A Coulomb centre in an anisotropic trap

(a) A particle in three dimensions has H = p₁² + p₂² + (1/4)p₃² − 2/r + x²/4 + y²/4 + z², with ħ = 1 and momenta p₁, p₂, p₃ along x, y, z. Enclose its lowest energy E₀.
(b) As in (a), with H = p₁² + p₂² + (1/4)p₃² − 2/r + x²/4 + 4y² + z².

Bounds are rounded outwards (lower ones down, upper ones up). Gaps and percentages come from the rounded numbers as printed.

(a) Split the coefficient of pᵢ² as sᵢ² + tᵢ². Expanding Σ‖(sᵢ∂ᵢ + κxᵢ/r)ψ‖² ≥ 0 gives Σsᵢ²pᵢ² ≥ (κ/r)Σsᵢ(1 − xᵢ²/r²) − κ², and the last sum is at least that of the two smallest sᵢ, so κ can be set to cancel the Coulomb term. The rest of each kinetic term goes to the trap, as t²p² + w²x² ≥ tw.

All of the kinetic energy: s = (1, 1, 1/2) needs κ = 2/(1/2 + 1) = 4/3, so E₀ ≥ −16/9 > −1.78.

One share for all axes: s = (24/25, 24/25, 12/25) leaves t = (7/25, 7/25, 7/50), and needs κ = 2/(12/25 + 24/25) = 25/18, so E₀ ≥ −625/324 + 7/50 + 7/50 + 7/50 = −12223/8100 > −1.51.

A radial state sees the averages over the axes, (3/4)(−∇² + V) with V = 2r²/3 − 8/(3r); call the bracket's lowest level ε. Take ψ = (1 + 2r)φ with φ = e^(−5r/2), so that ψ′/φ = −5r − 1/2. Averaging over the normalized φ², ⟨rⁿ⁺¹⟩/⟨rⁿ⟩ = (n + 3)/5, so ⟨1/r⟩ = 5/2, ⟨r⟩ = 3/5, ⟨r²⟩ = 12/25, ⟨r³⟩ = 12/25 and ⟨r⁴⟩ = 72/125. Then
  norm = ⟨4r² + 4r + 1⟩ = 48/25 + 12/5 + 1 = 133/25
  kinetic = ⟨25r² + 5r + 1/4⟩ = 12 + 3 + 1/4 = 61/4
  potential = ⟨8r⁴/3 + 8r³/3 + 2r²/3 − 32r/3 − 32/3 − 8/(3r)⟩ = 192/125 + 32/25 + 8/25 − 32/5 − 32/3 − 20/3 = −7724/375
and ε ≤ (61/4 − 7724/375)/(133/25) = −8021/7980 < −1.00. Hence, from the unrounded value, E₀ ≤ (3/4)ε ≤ −8021/10640 < −0.75.

So −1.51 ≤ E₀ ≤ −0.75, a gap of 37% of the kinetic energy (2.07). Numerically (uncertified) E₀ ≈ −1.112. On the same scale the lower bounds −1.78 and −1.51 miss it by 32% and 19%, and the upper by 17%.

(b) All of the kinetic energy: s = (1, 1, 1/2) needs κ = 2/(1/2 + 1) = 4/3, so E₀ ≥ −16/9 > −1.78.

One share for all axes: s = (12/13, 12/13, 6/13) leaves t = (5/13, 5/13, 5/26), and needs κ = 2/(6/13 + 12/13) = 13/9, so E₀ ≥ −169/81 + 5/26 + 10/13 + 5/26 = −982/1053 > −0.94.

A share for each axis: s = (4/5, 4/5, 12/25) leaves t = (3/5, 3/5, 7/50), and needs κ = 2/(12/25 + 4/5) = 25/16, so E₀ ≥ −625/256 + 3/10 + 6/5 + 7/50 = −5129/6400 > −0.81.

A radial state sees the averages over the axes, (3/4)(−∇² + V) with V = 7r²/3 − 8/(3r); call the bracket's lowest level ε. Take ψ = (1 + 3r)φ with φ = e^(−3r), so that ψ′/φ = −9r. Averaging over the normalized φ², ⟨rⁿ⁺¹⟩/⟨rⁿ⟩ = (n + 3)/6, so ⟨1/r⟩ = 3, ⟨r⟩ = 1/2, ⟨r²⟩ = 1/3, ⟨r³⟩ = 5/18 and ⟨r⁴⟩ = 5/18. Then
  norm = ⟨9r² + 6r + 1⟩ = 3 + 3 + 1 = 7
  kinetic = ⟨81r²⟩ = 27
  potential = ⟨21r⁴ + 14r³ + 7r²/3 − 24r − 16 − 8/(3r)⟩ = 35/6 + 35/9 + 7/9 − 12 − 16 − 8 = −51/2
and ε ≤ (27 − 51/2)/7 = 3/14 < 0.22. Hence, from the unrounded value, E₀ ≤ (3/4)ε ≤ 9/56 < 0.17.

So −0.81 ≤ E₀ ≤ 0.17, a gap of 33% of the kinetic energy (2.97). Numerically (uncertified) E₀ ≈ −0.198. On the same scale the lower bounds −1.78, −0.94 and −0.81 miss it by 53%, 25% and 21%, and the upper by 12%.